Two-sided bounds on the ionization energies of HSK

HSK lies in the yz plane, with z pointing from S to K and H on the +y side. It has S–H = 1.36 Å, S–K = 2.84 Å and ∠HSK = 94°. Ĥ is the Coulomb Hamiltonian of 8 electrons (28 more are frozen) in 8 orbitals: 12a′² 13a′² 14a′² 4a″² of Hartree–Fock (RHF) in def2-TZVP, and the span of their 4 most occupied MP2 natural virtuals. Its rounded integrals define a finite-basis problem, not the continuum one. Energies are in eV, with totals counted from E(RHF) = −997.316 Eh. The Fock levels are 12a′ −22.04 (75% on S), 13a′ −11.42 (69% on S), 14a′ −7.47 (96% on S), 4a″ −7.17 (97% on S), 15a′ 11.74 (51% on S), 5a″ 16.48, 16a′ 16.59 and 17a′ 18.12. Percentages are uncertified weights of orbitals on atoms and, below, of vectors in excitations i → a of the RHF determinant (only the largest are listed).

ψ is the lowest of 924 ¹A′ states (in Cs). Bound the vertical ionization energies I₁ ≤ I₂ ≤ …, counted within each symmetry, to ²A″ and ²A′ states of HSK⁺ in the same orbitals, with trial spaces of up to n + 1 holes and n particles (1h, 2h1p, …) and sharp floors under higher levels. Bounds are rounded outwards. Widths are taken from the printed bounds; other table entries, intermediate steps and diagnostics use unrounded values.

As exceptions, the intervals for I + ε and comparisons between bounds come from the printed numbers. In the tables, the Ritz value θ₁ is an upper bound, and so is rounded up.

A converged Temple bound fixes ψ's energy at −1.8910. Counted from there, Ritz values θ_j are upper bounds on I_j. Let W be the Gram matrix of their residuals, with W₁₁ = σ₁². Let β_m be level m + 1, rounded down after an untimed diagonalization and proved by a Cholesky factorization, so that I_(m+1) ≥ β_m. If θ_m < β_m, the eigenvalues of the m×m matrix θ_j δ_jk − W_jk/√((β_m − θ_j)(β_m − θ_k)) are lower bounds on I₁ to I_m (Lehmann; Temple for m = 1).

²A″ has 1148 states, beginning with 94% 4a″ hole, 88% 14a′ 4a″ → 15a′, 92% 14a′ 4a″ → 15a′ and 90% 13a′ 4a″ → 15a′, and β₁ = 16.81, β₂ = 17.00 and β₃ = 19.02. The bare 4a″ hole has θ = 7.175 + 1.891, and 22% of its variance is from 2h1p terms; its largest part is 14% 13a′ 14a′ 4a″ → 15a′ 16a′. At 4h3p, θ₁ = 7.068, θ₂ = 16.841, W₁₁ = 1.678, W₂₂ = 1.545 and |W₁₂| = 0.08837. Temple gives I₁ ≥ 7.068 − 1.678/(16.81 − 7.068) ≈ 6.89. For m = 2 the diagonal is 7.068 − 1.678/9.932 = 6.90 and 16.841 − 1.545/0.159 = 7.12, and the coupling 0.08837/√(9.932×0.159) = 0.0703, so I₁ ≥ 6.87 and I₂ ≥ 7.12.
space | size | ms | θ₁ | σ₁ | I₁ ≥ (m = 1) | I₁ ≥ (m = 2) | I₁ ≥ (m = 3) | I₂ without β₁
1h | 1 | 2 | 9.07 | 8.57 | −0.43 | – | – | –
2h1p | 29 | 4 | 8.46 | 7.45 | 1.80 | – | −98.06 | [−74.73, 18.51]
3h2p | 197 | 6 | 7.12 | 2.12 | 6.65 | – | 5.90 | [6.73, 17.22]
4h3p | 574 | 33 | 7.07 | 1.30 | 6.89 | 6.87 | 6.92 | [16.10, 16.85]
5h4p | 951 | 120 | 7.0449 | 0.210 | 7.0403 | 7.0404 | 7.0411 | [16.767, 16.819]
6h5p | 1119 | 200 | 7.0445 | 0.0741 | 7.0438 | 7.0438 | 7.0439 | [16.8158, 16.8170]
At 2h1p, m = 3 is 16 times looser than Temple.

²A′ has 1204 states, beginning with 94% 14a′ hole, 93% 13a′ hole, 77% 4a″² → 15a′ and 65% 14a′² → 15a′, and β₁ = 11.14, β₂ = 16.91 and β₃ = 17.36. The bare 14a′ hole has θ = 7.474 + 1.891, and 30% of its variance is from 2h1p terms; its largest part is 13% 13a′² 14a′ → 15a′². At 3h2p, Temple gives I₁ ≥ 7.461 − 2.098²/(11.14 − 7.461) ≈ 6.26.
space | size | ms | θ₁ | σ₁ | I₁ ≥ (m = 1) | I₁ ≥ (m = 2) | I₁ ≥ (m = 3) | I₂ without β₁
1h | 3 | 7 | 9.37 | 8.37 | −30.11 | −7.34 | – | [0.09, 13.31]
2h1p | 39 | 6 | 8.61 | 6.83 | −9.80 | 0.78 | – | [3.24, 12.45]
3h2p | 215 | 10 | 7.47 | 2.10 | 6.26 | 6.99 | – | [10.33, 11.24]
4h3p | 602 | 33 | 7.42 | 1.16 | 7.05 | 7.26 | 7.27 | [10.91, 11.17]
5h4p | 989 | 140 | 7.3929 | 0.228 | 7.3789 | 7.3873 | 7.3876 | [11.1396, 11.1485]
6h5p | 1165 | 210 | 7.3924 | 0.0675 | 7.3911 | 7.3918 | 7.3918 | [11.1468, 11.1480]
At 5h4p, m = 3 is 2.6 times as tight as Temple.

The best bounds, including those from β, compare with Koopmans' theorem (ε is the Fock level, as rounded) as follows, for the distinct tabulated levels enclosed to within 2 eV:
state | largest part | I | width/I | Koopmans' −ε | I + ε
1 ²A″ | 94% 4a″ hole | [7.0439, 7.0445] | 0.0085% | 7.17 | [−0.1261, −0.1255]
1 ²A′ | 94% 14a′ hole | [7.3918, 7.3924] | 0.0081% | 7.47 | [−0.0782, −0.0776]
2 ²A′ | 93% 13a′ hole | [11.1468, 11.1480] | 0.011% | 11.42 | [−0.2732, −0.2720]
2 ²A″ | 88% 14a′ 4a″ → 15a′ | [16.8158, 16.8170] | 0.0071% | – | –